Choosing N-representability conditions beyond P, Q and G: 7 electrons in 6 orbitals of H₃C···H···CN with H1 1.20 Å from C2 and 1.46 Å from C6

The reacting complex H₃C···H···CN, with H1 1.20 Å from C2 and 1.46 Å from C6, in a straight line. Bond lengths in Å: C6–N 1.14. We keep 7 electrons in 6 localized ROHF/cc-pVDZ orbitals of the doublet, and freeze the other 16. Filled in the mean field: 1 = σ(C2–H1–C6), 2 = sp(N), 3 = π(C6–N). Half filled: 4 = sp(C2) − sp(C6). Empty: 5 = π*(C6–N), 6 = σ*(H1–C2).

H = Σ h_pq E_pq + ½ Σ (pq|rs)(E_pq E_rs − δ_qr E_ps), where E_pq = a_p†a_q + b_p†b_q, and a and b annihilate up and down electrons. Our bounds are for this finite model, defined by these rounded integrals, with h_pq = h_qp, (pq|rs) = (qp|rs) = (rs|pq) and all others zero. Repulsion integrals under 8 were replaced by their mean field. All energies are in millihartree.
h11 = −2634, h22 = −2939, h33 = −2817, h44 = −2401, h55 = −2500, h66 = −1606, h12 = 62, h14 = 302, h16 = −108, h24 = 22, h26 = −10, h35 = 123, h46 = −301
(11|11) = 558, (11|22) = 198, (11|33) = 280, (11|44) = 469, (11|55) = 312, (11|66) = 566, (22|22) = 752, (22|33) = 482, (22|44) = 244, (22|55) = 499, (22|66) = 182, (33|33) = 534, (33|44) = 335, (33|55) = 530, (33|66) = 252, (44|44) = 469, (44|55) = 370, (44|66) = 465, (55|55) = 558, (55|66) = 280, (66|66) = 627
(13|13) = 8, (14|14) = 144, (15|15) = 17, (16|16) = 117, (23|23) = 40, (24|24) = 14, (25|25) = 60, (34|34) = 15, (35|35) = 152, (45|45) = 30, (46|46) = 95, (56|56) = 8
(11|14) = 22, (11|16) = 81, (11|24) = 35, (11|26) = 11, (11|35) = 75, (11|46) = 28, (22|12) = −8, (22|14) = −55, (22|24) = −69, (22|26) = −12, (22|35) = −167, (22|46) = 46, (33|12) = −15, (33|14) = −96, (33|16) = −9, (33|24) = −17, (33|35) = −39, (33|46) = 80, (44|14) = −32, (44|24) = 29, (44|35) = 77, (44|46) = 39, (55|12) = −17, (55|14) = −113, (55|16) = −11, (55|24) = −14, (55|35) = −23, (55|46) = 94, (66|12) = 13, (66|14) = 71, (66|16) = 82, (66|24) = 36, (66|35) = 65, (66|46) = −10
(12|14) = 19, (12|46) = −11, (13|15) = 11, (13|34) = −11, (13|45) = −14, (14|16) = 9, (14|26) = −9, (14|35) = −35, (14|46) = −92, (15|25) = −10, (15|34) = −14, (15|45) = −22, (15|56) = −10, (16|46) = 37, (23|25) = −45, (24|35) = 32, (25|45) = 9, (26|35) = 10, (26|46) = 10, (34|45) = 18, (34|56) = 9, (35|46) = 30, (36|45) = 9, (45|56) = 14

How cheaply can we bound the energy E of the lowest doublet to within 2? The variational 2-RDM (two-electron reduced density matrix) lower bound, or bootstrap, is a semidefinite program. Its unknowns are the one- and two-body moments (expectation values), and it minimizes ⟨H⟩ under conditions that the true state meets. The moments that it finds, the minimizer, need not be those of any state. They can be taken real, and averaged over spin rotations and the changes of orbitals' signs that leave H unchanged. For an open shell, averaging over rotations makes the program smaller but the bound weaker. We start with the sum rules ⟨N⟩ = 7, ⟨E_pq N⟩ = 7⟨E_pq⟩ and ⟨S²⟩ = ¾, and with ⟨O†O⟩ ≥ 0 for every O that removes two electrons (the P condition), adds two (Q) or moves one (G). At each step we try further conditions, going on to larger ones, up to a limit, if none gains much. We shortlist them by their results, and from that list keep the cheapest that meets the target, or else the cheapest that gains at least two thirds as much as the best.

For orbital 1, say, n1 = E11, m1 = 2 − n1, q1 = n1 − 1, S1 is its spin, and z1, s1 and d1 project on zero, single and double occupation. A configuration lists the number of electrons in each orbital. The upper bound comes from a truncated configuration-interaction (CI) trial state, here CISD (up to two electrons moved from 222100), at −11724.54. Its main configurations, with their weights rounded down, are 222100 94.6%, 220120 2.5%, 122101 0.99%, 221110 0.49%, 022102 0.38%, 211210 0.23%. We build several such states with the help of full CI, which is affordable here, and pick one with a small error. Full CI also guides the search, by showing how much is left to gain. Numbers are computed in floating point unless they are called proved. Proved bounds are rounded outwards. Unproved energies and gains can be off by 1 in their last digit, as we round them so that they add up. Working uses the printed numbers, an expectation value given without working uses the unrounded moments, and a 0 may be a small number rounded.

Step 1. P, Q and G give −11736.72, which leaves a gap of 12.18. We show a few of the moments, rounded, in units of 10⁻⁴. We mostly pick ones that differ a lot from the trial state's, or that a test below depends on.
moment | meaning | trial state | minimizer
q4 | excess electrons in orbital 4 | 43 | 232
s4 | orbital 4 singly occupied | 9929 | 9713
z1 | σ(C2–H1–C6) empty | 40 | 123
m1n6 | holes in σ(C2–H1–C6) times electrons in σ*(H1–C2) | 266 | 466
q4n6 | excess electrons in orbital 4 times electrons in σ*(H1–C2) | −15 | −61
S1·S4 | spin correlation of σ(C2–H1–C6) and orbital 4 | −49 | −81
E61² | a pair from σ(C2–H1–C6) to σ*(H1–C2) | −1211 | −1645
Against the trial state, the minimizer changes the terms of H that move no electrons by +17.7. Among the others, it saves most on moving a pair from σ(C2–H1–C6) to σ*(H1–C2) (−5.1), then an electron from σ(C2–H1–C6) to σ*(H1–C2) (−4.5), then a pair from π(C6–N) to π*(C6–N) (−4.1).

Erdahl's T1 condition is ⟨O†O + OO†⟩ ≥ 0 for any sum O of products of three annihilators. The three-body terms cancel. T2 is like T1, but for products of a creator followed by two annihilators. The negative eigenvalues of the whole T1 matrix, over spin orbitals, add up to −1833 in those units, with most weight on products of the orbitals 146 (24%), 345 (13%), 136 (9%) and 335 (7%). Those of T2 add up to −7145, led by 1†14 (6%), 5†35 (6%), 5†16 (6%) and 6†46 (5%).

To find the numbered tests, we scan thousands of simple inequalities at the minimizer, and pick a few that it breaks, favouring short ones with a large estimated gain. For contrast, we sometimes add one that it meets.

(1) An odd number of electrons in σ(C2–H1–C6), orbital 4 and σ*(H1–C2) leaves a net spin. With Y = m1 − q4 − n6 and T = S1 + S4 + S6, Y + 2Tz is odd, so its square is at least 1, and averaging over rotations gives 3Y² + 4T² ≥ 3.
⟨Y²⟩ = ⟨1 + m1 + n6 + 2 z1 − s4 + 2 d6 − 2 m1q4 − 2 m1n6 + 2 q4n6⟩ = 10000 + 267 + 251 + 2(123) − 9713 + 2(115) − 2(37) − 2(466) + 2(−61) = 153
⟨T²⟩ = ⟨¾ s1 + ¾ s4 + ¾ s6 + 2 S1·S4 + 2 S1·S6 + 2 S4·S6⟩ = ¾(22) + ¾(9713) + ¾(21) + 2(−81) + 2(6) + 2(−70) = 7027
⟨3Y² + 4T² − 3⟩ = 3(153) + 4(7027) − 30000 = −1433, which is impossible. The trial state gives 43.

(2) The spin of orbital 4 can couple to σ(C2–H1–C6) only while that holds one electron, and S1·S4 is −¾ in a singlet and ¼ in a triplet. So S1·S4 ≥ −¾ s1.
⟨¾ s1 + S1·S4⟩ = ¾(22) + (−81) = −64.5, which is impossible. The trial state gives 45.

T2′ extends T2 by letting each of its two squares add its own single annihilators, on any of the same orbitals, to O. Braces limit O to some orbitals. Three sets in braces give the orbitals for each of O's three factors. Doublet or quartet limits O to that spin.
A condition's cost is its number of Lagrange multipliers: one for an equation or inequality, and r(r + 1)/2 for each spin block with r rows, which makes 2034 for P, Q and G. Its least eigenvalue is that of its matrix at the current minimizer, in the moments' units, with a row for each distinct product of operators. Its gain is the rise in the bound when we add it and solve again.
To search for good orbitals for a type of condition, we estimate the gains of many choices, solve with up to three of the most promising, and list the best. Other candidates may just take the orbitals of a numbered test. In all we solve with 13 conditions, and list 7.
condition | cost | least eigenvalue | gain
(1) alone | 1 | – | 2.02
(1) for every choice of orbitals | 20 | – | 2.02
(2) for every choice of orbitals | 30 | – | 0.95
T2 on {4,6} | 39 | −38 | 0.45
T2′ on {4,6} | 81 | −38 | 0.45
T1 on {1,6}{3,4}{1,5,6} | 157 | −66 | 2.82
doublet T1 on {4,5}{5,6}{1,3,5} | 171 | −84 | 1.62
We keep (1) alone, and the gap falls to 10.16.

Step 2.
moment | meaning | trial state | minimizer
d5 | π*(C6–N) doubly occupied | 275 | 365
m1n5 | holes in σ(C2–H1–C6) times electrons in π*(C6–N) | 26 | 252
n5n6 | electrons in π*(C6–N) times electrons in σ*(H1–C2) | 5 | 244
S3·S5 | spin correlation of π(C6–N) and π*(C6–N) | −11 | −27
E61² | a pair from σ(C2–H1–C6) to σ*(H1–C2) | −1211 | −1712

The negative eigenvalues of T1 add up to −1254, led by 146 (15%), 345 (12%), 136 (8%) and 156 (7%). Those of T2 add up to −5673, led by 5†35 (8%), 5†45 (5%), 4†35 (5%) and 3†35 (4%).

(3) An odd number of electrons in π(C6–N) leaves a net spin. With Y = m3 − 1 and T = S3 + 2 S5, Y + 2Tz is odd, so 3Y² + 4T² ≥ 3.
⟨Y²⟩ = ⟨1 − m3 + 2 z3⟩ = 10000 − 723 + 2(317) = 9911
⟨T²⟩ = ⟨¾ s3 + 3 s5 + 4 S3·S5⟩ = ¾(89) + 3(22) + 4(−27) = 24.75
⟨3Y² + 4T² − 3⟩ = 3(9911) + 4(24.75) − 30000 = −168, which is impossible. The trial state gives 963. Mixing in 168/1131 ≈ 15% of the trial state would repair it, so alone it can close at most that much of the gap.

(4) W = 2 S3·S5 − S1·S5 vanishes unless π*(C6–N) has an unpaired electron. If only orbital 3 has one too, W ≥ −3/2, and if only 1 has, W ≥ −¼. If both have, W is ¼ in the quartet and −¼ ± ½√7 in the doublets. So, rounding down, W ≥ −(13/8) s5.
⟨(13/8) s5 + 2 S3·S5 − S1·S5⟩ = (13/8)(22) + 2(−27) − 14 ≈ −32, which is impossible. The trial state gives 130.

We can ask that a few orbitals have a positive reduced density matrix, with only the electron numbers and spins that the other orbitals can complete. Its higher moments are new unknowns, shared with any other condition on those orbitals. A density matrix has a row for each allowed state. Higher moments are chosen to make the least eigenvalue as large as possible, even where kept conditions share them.
We solve with 28 conditions, and list 12. From a long list like this one we also drop some at random, but never the best of all.
condition | cost | least eigenvalue | gain
(3) alone | 1 | – | 0.03
T1 on {1,4,6} | 37 | −30 | 0.86
T2 on {3,5} | 39 | −6.8 | 0.03
T2′ on {3,5} | 81 | −6.8 | 0.03
density matrix of {1,3,5} | 104 | −1.2 | 0.06
T1 on {1,6}{3,4}{1,5,6} | 157 | −32 | 0.80
doublet T1 on {1,4}{4,5}{3,5,6} | 190 | −54 | 0.87
T1 on {1,2,4,6} | 220 | −36 | 1.47
T2′ on {1,4,6} | 606 | −39 | 0.88
quartet T2 on {1,3,4,5}†{1,4,5,6}{3,4,5,6} | 820 | −66 | 1.56
T1 on {1,3,4,5,6} | 875 | −78 | 4.54
doublet T1 on {4,5}{1,3,6}{1,2,3,4,5,6} | 903 | −62 | 2.89
We keep T1 on {1,3,4,5,6}, and the gap falls to 5.62.

Step 3.
moment | meaning | trial state | minimizer
m2 | holes in sp(N) | 74 | 151
m2n5 | holes in sp(N) times electrons in π*(C6–N) | 91 | 208
m3n5 | holes in π(C6–N) times electrons in π*(C6–N) | 1114 | 1220
n5n6 | electrons in π*(C6–N) times electrons in σ*(H1–C2) | 5 | 137
E52² | a pair from sp(N) to π*(C6–N) | −751 | −1141

The negative eigenvalues of T1 add up to −350, led by 355 (16%), 146 (11%), 256 (9%) and 246 (7%). Those of T2 add up to −2469, led by 5†35 (6%), 3†35 (5%), 4†35 (4%) and 3†34 (4%).

(5) An odd number of electrons in sp(N), π(C6–N), orbital 4 and π*(C6–N) leaves a net spin. With Y = m2 + m3 − q4 − n5 and T = S2 + S3 + S4 + S5, Y + 2Tz is odd, so 3Y² + 4T² ≥ 3.
⟨Y²⟩ = ⟨1 + m2 + m3 + n5 + 2 z2 + 2 z3 − s4 + 2 d5 + 2 m2m3 − 2 m2q4 − 2 m2n5 − 2 m3q4 − 2 m3n5 + 2 q4n5⟩ = 10000 + 151 + 640 + 726 + 2(38) + 2(275) − 9910 + 2(319) + 2(78) − 2(77) − 2(208) − 2(61) − 2(1220) + 2(76) = 47
⟨T²⟩ = ⟨¾ s2 + ¾ s3 + ¾ s4 + ¾ s5 + 2 S2·S3 + 2 S2·S4 + 2 S2·S5 + 2 S3·S4 + 2 S3·S5 + 2 S4·S5⟩ = ¾(75) + ¾(89) + ¾(9910) + ¾(88) + 2(7) + 2(−20) + 2(−1) + 2(−39) + 2(−26) + 2(−24) = 7415.5
⟨3Y² + 4T² − 3⟩ = 3(47) + 4(7415.5) − 30000 = −197, which is impossible. The trial state gives 124. So alone it can close at most 197/321 ≈ 61% of the gap.

(6) Let T = S3 + S4 + S5, the spin of π(C6–N), orbital 4 and π*(C6–N), and X = s4 − s3 − s5. If just 4 is singly occupied, X = 1 and a spin is left over, so T² ≥ ¾. Otherwise X ≤ 0. So T² ≥ ¾X.
⟨T² − ¾X⟩ = ⟨(3/2) s3 + (3/2) s5 + 2 S3·S4 + 2 S3·S5 + 2 S4·S5⟩ = (3/2)(89) + (3/2)(88) + 2(−39) + 2(−26) + 2(−24) = 87.5, so it holds. The trial state gives 166.

We solve with 19 conditions, and list 12.
condition | cost | least eigenvalue | gain
(5) alone | 1 | – | 0.06
density matrix of {3,4,5} | 104 | −1.2 | 0.22
density matrices of {1,4,6}, {2,3,5} and {3,4,5} | 312 | −1.2 | 0.37
T2 on {3,4,5} | 423 | −15 | 0.13
T2′ on {3,4,5} | 606 | −15 | 0.13
density matrix of {2,3,4,5} | 846 | −0.92 | 0.62
density matrix of {1,3,4,5} | 846 | −1.1 | 1.16
T1 on {2,3,4}{1,2,3,4}{2,4,5,6} | 1217 | −19 | 0.59
doublet T1 on {2,5}{1,2,3,4,6}{1,3,4,5,6} | 1275 | −22 | 0.54
density matrices of {1,3,4,5} and {3,4,5,6} | 1692 | −1.1 | 1.74
T2′ on {2,3,4,5}†{2,3,5}{2,3,4,5} | 2646 | −36 | 0.39
all of T1 | 2695 | −36 | 1.70
We keep the density matrix of {1,3,4,5}, and the gap falls to 4.46.

Step 4.
moment | meaning | trial state | minimizer
m1n5 | holes in σ(C2–H1–C6) times electrons in π*(C6–N) | 26 | 128
m2n6 | holes in sp(N) times electrons in σ*(H1–C2) | 3 | 104
n5n6 | electrons in π*(C6–N) times electrons in σ*(H1–C2) | 5 | 125
E61 | an electron from σ(C2–H1–C6) to σ*(H1–C2) | 16 | 15
E61² | a pair from σ(C2–H1–C6) to σ*(H1–C2) | −1211 | −1347
Against the trial state, the minimizer changes the terms of H that move no electrons by +8.6. Among the others, it saves most on moving a pair from σ(C2–H1–C6) to σ*(H1–C2) (−1.6), then an electron from σ(C2–H1–C6) to σ*(H1–C2) (−1.5), then a pair from π(C6–N) to π*(C6–N) (−1.5).

The negative eigenvalues of T1 add up to −276, led by 256 (12%), 246 (11%), 146 (11%) and 355 (7%).

We solve with 5 conditions, and list 4.
condition | cost | least eigenvalue | gain
T1 on {1,2,4,6} | 220 | −18 | 0.41
density matrices of {1,2,4,6} and {3,4,5,6} | 1692 | −0.85 | 1.83
density matrices of {1,3,4,5} and {3,4,5,6} | 1692 | −0.51 | 0.58
doublet T1 | 2485 | −22 | 1.13
We keep the density matrices of {1,2,4,6} and {3,4,5,6}, and the gap falls to 2.63.

Step 5.
moment | meaning | trial state | minimizer
m3 | holes in π(C6–N) | 605 | 665
n5 | electrons in π*(C6–N) | 646 | 713
n5n6 | electrons in π*(C6–N) times electrons in σ*(H1–C2) | 5 | 54
E61 | an electron from σ(C2–H1–C6) to σ*(H1–C2) | 16 | 13
E53² | a pair from π(C6–N) to π*(C6–N) | −3105 | −3232

The negative eigenvalues of T1 add up to −69, led by 355 (16%), 445 (13%), 235 (12%) and 255 (12%). Those of T2 add up to −323, led by 2†35 (6%), 2†24 (6%), 4†35 (5%) and 2†23 (5%).

We solve with 10 conditions, and list 7.
condition | cost | least eigenvalue | gain
density matrices of {1,2,3}, {1,2,5}, {1,3,6} and {1,5,6} | 416 | 0.04 | 0.00
T1 on {3,5}{1,2,4,6}{1,2,4,6} | 606 | −6.9 | 0.07
all of T1 | 2695 | −13 | 0.27
T2′ on {2,3,4,5} | 2928 | −12 | 0.01
quartet T2 | 4095 | −7.1 | 0.06
all of T2 | 27531 | −22 | 0.55
all of T2′ | 30201 | −30 | 0.96
We keep all of T2′, and the gap falls to 1.67.

These five additions cost 33615, and meet the target. Leaving out each addition in turn would lose 0.00, 0.00, 0.01, 0.05 and 0.96. So the density matrices of {1,2,4,6} and {3,4,5,6}, the costliest that the target can spare, could now be dropped, which would save 1692 and leave a gap of 1.72. For comparison, P, Q and G would leave 3.92 with all of T1 at a cost of 2695, or 1.74 with all of T2′ at a cost of 30201.

For the member of the multiplet with Sz = S, which S₊ annihilates, instead of the average over rotations, P, Q and G alone would cost 5772 and leave an energy gap of 5.48.

For the conditions that we kept, the Lagrange multipliers write H as a constant plus terms with nonnegative expectation values (a sum-of-squares certificate, too long to print). Rounding them and the trial state, checking in exact arithmetic and rounding the result outwards proves −11726.22 ≤ E ≤ −11724.54.
Evaluating the certificate in the trial state shows where the remaining gap is, rounded so as to add up: 0.05 in Q, 0.16 in G, 0.03 in the density matrix of {1,3,4,5}, 0.25 in the density matrices of {1,2,4,6} and {3,4,5,6} and 1.18 in all of T2′. The other conditions have under 0.01 each. Full CI gives −11726.00, so 1.46 of the gap is the trial state's own error.